The π population of C9 in all-trans-dodecahexaene from energy bounds alone

All-trans-dodecahexaene, C₁₂H₁₄, has the SMILES C=C/C=C/C=C/C=C/C=C/C=C, whose order numbers its heavy atoms. It is held planar, with these (y, z) in Å and their images under (y, z) → (−y, −z): C1 (−0.25, 6.78), C2 (0.38, 5.59), C3 (−0.29, 4.31), C4 (0.35, 3.11), C5 (−0.31, 1.84), C6 (0.33, 0.64), H on C1 (−1.34, 6.85), H on C1 (0.29, 7.72). The other hydrogens lie on the outer bisectors, with C–H = 1.09 Å. Ĥ is the Coulomb Hamiltonian of 8 of its 12 valence π electrons (78 electrons in all are frozen) in 8 orbitals: π₃² π₄² π₅² π₆² of Hartree–Fock (RHF) in 6-31G, and the lowest 4 of the 6 virtual π combinations closest to the STO-3G space. Its rounded integrals define a finite-basis problem, not the continuum one. Energies are in mEh, with totals counted from E(RHF) = −462.303 Eh. The Fock levels are π₃ −424 (15% each on C11 and C2), π₄ −375 (14% each on C1 and C12), π₅ −311 (15% each on C1 and C12), π₆ −245 (13% each on C5 and C8), π₇ 116 (13% each on C5 and C8), π₈ 197 (14% each on C4 and C9), π₉ 280 and π₁₀ 349 (15% each on C11 and C2). Percentages are uncertified weights of orbitals on atoms and, below, of vectors in excitations i → a of the RHF determinant (only the largest are listed).

ψ is the lowest of 900 ¹Ag states (in C₂h), and A is the π population of C9, the number of electrons in its atomic orbital, averaged over its C₂h images. Operators are projected on these states. Atomic orbitals are the valence STO-3G functions, projected on all valence π orbitals, inactive ones included, and Löwdin-orthogonalized. Enclose ⟨A⟩ in ψ from the concavity of the lowest energy of Ĥ + λA, using a sharp floor under the second level and these trial states, found anew at each λ in fixed orbitals: configuration interaction truncated by excitation rank. Bounds are rounded outwards. Widths are taken from the printed bounds; other table entries, intermediate steps and diagnostics use unrounded values.

As exceptions, the worked example's bounds on ⟨A⟩, its δ, each λ* and ratios quoted in the text come from the printed numbers. The Ritz bound U is rounded up, and Temple's L down.

Shell by shell, RHF gives 0.4796 (frozen electrons) + 2×0.0125 (π₃) + 2×0.0528 (π₄) + 2×0.1395 (π₅) + 2×0.0537 (π₆) ≈ 0.997. A's spectrum lies between A₋ = 0.47 and A₊ = 1.54. With ψ as a trial state, the lowest ¹Ag level of Ĥ + λ(A − 1) obeys E₀(λ) ≤ E₀(0) + λ(⟨A⟩ − 1). So ⟨A⟩ is enclosed by a Ritz bound U ≥ E₀(0) and Temple's L = E − σ²/(β − E) ≤ E₀(±λ), where E and σ are a trial state's mean energy and spread. β is the second level (at λ = 0, 28% π₆² → π₇²) rounded down, and is proved by an untimed Cholesky factorization after lifting the lowest state. λ is in mEh.

CISDT (289 functions) has U = −64.4. At λ = 500, L = −97.62 − 64.133²/(116 + 97.62) ≈ −116.9, so ⟨A⟩ ≥ 1 + (−116.9 + 64.4)/500 ≈ 0.89. At λ = −500, L = −95.47 − 65.072²/(125 + 95.47) ≈ −114.7, so ⟨A⟩ ≤ 1 + (−64.4 + 114.7)/500 ≈ 1.11.
λ | E | σ | β | L | ⟨A⟩
−2000 | −529.2 | 107 | −445 | −664.4 | ≤ 1.30
−1000 | −188.8 | 56.6 | −24 | −208.3 | ≤ 1.15
−500 | −95.5 | 65.1 | 125 | −114.7 | ≤ 1.11
−200 | −69.2 | 72.8 | 167 | −91.7 | ≤ 1.14
−100 | −65.5 | 74.1 | 172 | −88.7 | ≤ 1.25
0 | −64.5 | 74.4 | 174 | −87.8 | –
100 | −66.0 | 73.9 | 171 | −89.1 | ≥ 0.75
200 | −70.1 | 72.4 | 164 | −92.5 | ≥ 0.85
500 | −97.6 | 64.1 | 116 | −116.9 | ≥ 0.89
1000 | −192.2 | 55.3 | −37 | −211.9 | ≥ 0.85
2000 | −530.5 | 104 | −451 | −667.0 | ≥ 0.69

Summed over excited states, the uncertified curvature −E₀″(0) is χ = 2×0.142²/333 (47% π₅ → π₇) + 2×0.0696²/447 (28% π₃ → π₇) + 2×0.0872²/454 (40% π₄ → π₈) + 2×0.0832²/462 (28% π₅ → π₉) + … ≈ 0.000244. If the uncertainty δ = U − L(0) = 23.4 and χ stayed constant, ±λ would give a width of 2δ/λ + χλ, which is least, 0.21, at λ* = √(46.8/0.000244) ≈ 440. Of the actual 0.22, rounding aside, about 60% comes from curvature, 31% from the errors of L and the rest from the error of U.

For each trial space, trying round λ in a range set by λ*, the excitation gap and A's spread, and with the width in units of 0.00123, the distance from RHF's 0.99666 to the uncertified true 0.99789:
trial | dimension | ms each | δ | λ* | best λ tried | lower | upper | width
RHF | 1 | <0.1 | 250 | 1400 | ±500 | A₋ | A₊ | 870
CISD | 81 | 0.3 | 24 | 440 | ±500 | 0.85 | 1.14 | 240
CISDT | 289 | 3 | 23 | 440 | ±500 | 0.89 | 1.11 | 180
CISDTQ | 611 | 14 | 0.93 | 87 | ±100 | 0.976 | 1.020 | 36
CISDTQ5 | 819 | 34 | 0.86 | 84 | ±100 | 0.977 | 1.019 | 34
CISDTQ56 | 891 | 45 | 0.0070 | 7.6 | ±10 | 0.9959 | 0.9999 | 3.3

From CISDT to CISDTQ56, δ shrinks 3300-fold and the width 55-fold. Of the uncertified shift, 0.00123, changes of occupation (chiefly π₄ −0.047, π₅ −0.070, π₆ −0.099, π₇ +0.103 and π₈ +0.069) supply 0.00070. The other 0.00053 is off-diagonal, A_pq times the density matrix, with its largest terms from π₅–π₇ (2×0.0868×0.0335 ≈ 0.0058), π₄–π₈ (2×0.0875×0.0327 ≈ 0.0057) and π₅–π₉ (2×0.0922×(−0.0299) ≈ −0.0055).